Anticommutation bounds for the Kitaev–Ising model on a ring of 10

With Pauli matrices X, Y, Z on 10 sites, H is the sum of
ZᵢZⱼ + 2XᵢXⱼ on i–j = 1–2, 3–4, 7–8, 9–10
ZᵢZⱼ + 2YᵢYⱼ on i–j = 1–10, 5–6
3ZᵢZⱼ on i–j = 2–3, 4–5, 6–7, 8–9
Bound its lowest eigenvalue E₀.

Bounds, including those on the stars' eigenvalues, are rounded outwards (lower ones down, upper ones up). Percentages come from the printed bounds.

The 16 terms alone give E₀ ≥ −6×1 − 6×2 − 4×3 = −30. If strings P anticommute in pairs, (Σ cP)² = Σ c². Split H into such groups, and add up their minima:
  Z₁Z₂ + 2Y₁Y₁₀ ≥ −√5
  2X₁X₂ + Z₁Z₁₀ ≥ −√5
  2X₃X₄ + 3Z₂Z₃ ≥ −√13
  2X₇X₈ + 3Z₆Z₇ ≥ −√13
  2X₉X₁₀ + 3Z₈Z₉ ≥ −√13
  2Y₅Y₆ + 3Z₄Z₅ ≥ −√13
  the 4 terms left, one by one, ≥ −4
So E₀ ≥ −2×√5 − 4×1 − 4×√13 ≥ −22.895.

Halving some terms between two groups does better:
  Z₁Z₂ + Y₁Y₁₀ ≥ −√2
  2X₁X₂ + 3Z₂Z₃ ≥ −√13
  Z₃Z₄ ≥ −1
  2X₃X₄ + 3Z₄Z₅ ≥ −√13
  Z₇Z₈ ≥ −1
  2X₇X₈ + 1.5Z₈Z₉ ≥ −2.5
  Z₉Z₁₀ + Y₁Y₁₀ ≥ −√2
  X₉X₁₀ + Z₁Z₁₀ ≥ −√2
  X₉X₁₀ + 1.5Z₈Z₉ ≥ −√3.25
  Z₅Z₆ ≥ −1
  2Y₅Y₆ + 3Z₆Z₇ ≥ −√13
So E₀ ≥ −3×√2 − 3×√13 − 3×1 − 2.5 − √3.25 ≥ −22.363.

Or split H into stars, each with half of each of one site's bonds. Their lowest eigenvalues are at least −2.001 for {1,10} and −2.303 for {2…9}, so E₀ ≥ −22.426.

From above, take a stabilizer state with Z₁Z₂ = Z₃Z₄ = Z₇Z₈ = Z₉Z₁₀ = Z₁Z₁₀ = Z₅Z₆ = Z₂Z₃ = Z₄Z₅ = Z₆Z₇ = −1. Then Z₈Z₉ = Z₁Z₂·Z₃Z₄·Z₇Z₈·Z₉Z₁₀·Z₁Z₁₀·Z₅Z₆·Z₂Z₃·Z₄Z₅·Z₆Z₇ = −1. The other 6 terms average 0, as each anticommutes with one of these (X₁X₂ with Z₁Z₁₀, X₃X₄ with Z₂Z₃, X₇X₈ with Z₆Z₇, X₉X₁₀ with Z₁Z₁₀, Y₁Y₁₀ with Z₁Z₂, Y₅Y₆ with Z₄Z₅). So E₀ ≤ −4×3 − 6×1 = −18.

Diagonalization certifies −20.81923 ≤ E₀ ≤ −20.81922. Relative to that upper bound, the groups are 7.4% off, the stars 7.7% and the stabilizer state 14%. A moment bound minimizes ⟨H⟩ requiring only ⟨O†O⟩ ≥ 0, for O in the span of 1 and:
  the 30 single Paulis (37 moments after symmetry): no gain over −30
  the 16 terms, knowing only which anticommute (Lovász): E₀ ≥ −22.230, 6.8% off
  the terms, with their true products (69 moments): E₀ ≥ −22.230, 6.8% off
  + all strings on a site or bond (179 moments, 0.1 s): E₀ ≥ −21.215, 1.9% off
  + products of touching terms (291 moments, 0.3 s): E₀ ≥ −20.837, 0.085% off
  + products of any two terms (887 moments, 2 s): E₀ ≥ −20.81923, <0.001% off

Uncertified means of each type of term:
term | Lovász | last relaxation | a ground state
ZZ on 1–2, 3–4, 7–8, … | −0.853 | −0.901 | −0.901
XX | −0.610 | −0.449 | −0.449
ZZ on 1–10, 5–6 | −0.897 | −0.883 | −0.883
YY | −0.658 | −0.479 | −0.479
ZZ on 2–3, 4–5, 6–7, … | −0.793 | −0.829 | −0.829